Two-photon Rabi model: fourth level of a sector

A doublet (σz = ±1, σ₊ = σ₋† = |↑⟩⟨↓|) couples to an untruncated oscillator a. In units of a's quantum,
H = a†a + 0.5σz + 0.1(a² + a†²)(σ₊ + σ₋).
Enclose the fourth-lowest eigenvalue E among the states that H connects to |0,↑⟩ (no quanta).

Bounds are rounded outwards (lower ones down, upper ones up). Gaps and percentage errors come from the printed numbers.

a²σ₋ annihilates |0,↑⟩, and a†²σ₋ and a†²σ₊ alternately generate |0,↑⟩, |2,↓⟩, |4,↑⟩, |6,↓⟩, |8,↑⟩, …. In this chain d(n) = ⟨n|H|n⟩ and β(n) = ⟨n−1|H|n⟩², counting sites from 0.
|4j,↑⟩: d(2j) = 4j + 0.5, β(2j) = 0.01(4j)(4j−1).
|4j+2,↓⟩: d(2j+1) = (4j+2) − 0.5 = 4j + 1.5, β(2j+1) = 0.01(4j+2)(4j+1).
Thus d = 0.5, 1.5, 4.5, 5.5, 8.5, 9.5, 12.5, 13.5, … and β = 0, 0.02, 0.12, 0.3, 0.56, 0.9, 1.32, 1.82, ….

For any weight q > 0, a link can lower the energy by at most qψ(n)² + (β/q)ψ(n−1)², by a completed square. So H ≥ diag R, with R(n) = d(n) − q(n) − β(n+1)/q(n+1) and q(0) = 0. For the tail, q(2j) = 0.32(4j) and q(2j+1) = 0.32(4j+2) give
R(2j) = 4j + 0.5 − 0.32(4j) − 0.03125(4j+1) = 2.595j + 0.46875,
R(2j+1) = 4j + 1.5 − 0.32(4j+2) − 0.03125(4j+3) = 2.595j + 0.76625.
Beyond site 6, R(n) ≥ R(7) = 8.55125 ≥ x = 5.577, so there the pivots of H − x, eliminated inwards by p(n) = d(n) − x − β(n+1)/p(n+1), are at least q(n). From q(7) = 4.48, rounding down:
p(6): 6.923 − 1.82/4.48 → 6.516
p(5): 3.923 − 1.32/6.516 → 3.72
p(4): 2.923 − 0.9/3.72 → 2.681
p(3): −0.077 − 0.56/2.681 → −0.286
p(2): −1.077 + 0.3/0.286 → −0.029
p(1): −4.077 + 0.12/0.029 → 0.06
p(0): −5.077 − 0.02/0.06 → −5.411
With three negative pivots, Sylvester's law of inertia allows at most three levels below x, so E ≥ 5.577.

Cutting the chain after site 6 can only raise each level (Ritz). At x = 5.579, rounding up:
p(6): 6.921 → 6.921
p(5): 3.921 − 1.32/6.921 → 3.731
p(4): 2.921 − 0.9/3.731 → 2.68
p(3): −0.079 − 0.56/2.68 → −0.287
p(2): −1.079 + 0.3/0.287 → −0.033
p(1): −4.079 + 0.12/0.033 → −0.442
p(0): −5.079 + 0.02/0.442 → −5.033
Four are negative, so E < 5.579.

Likewise, with more digits and enough sites to converge, for levels 1 to 5:
level | uncoupled | lower | upper
1 | 0.5 | 0.4797 | 0.4798
2 | 1.5 | 1.4796 | 1.4797
3 | 4.5 | 4.2689 | 4.2690
4 | 5.5 | 5.5773 | 5.5774
5 | 8.5 | 7.9835 | 7.9836
Levels 1 and 2 stay at least 0.999 apart.

Levels 3 to 5 have the mean spacing D ≈ 1.86. Each row is a separate certificate, whose pivots keep more digits than the worked ones.
last site kept | lower (pivots) | upper (chain cut there) | gap/D | time
3 | 5.56 | 5.75 | 0.10 | 3 ms
4 | 5.575 | 5.591 | 0.0086 | 3 ms
5 | 5.5768 | 5.5781 | 7.0e-4 | 3 ms
6 | 5.577379 | 5.577424 | 2.4e-5 | 4 ms
7 | 5.5773979 | 5.5773996 | 9.1e-7 | 4 ms
8 | 5.577398822 | 5.577398861 | 2.1e-8 | 3 ms

The uncertified eigenvector's largest weights are 73.6% on |6,↓⟩, 20.1% on |4,↑⟩ and 5.7% on |8,↑⟩, with ⟨a†a⟩ ≈ 5.72 and ⟨σz⟩ ≈ −0.483. Second-order perturbation theory about site 3 gives 5.5 + 0.3/1 − 0.56/3 ≈ 5.613, which is too high by 1.9% of D.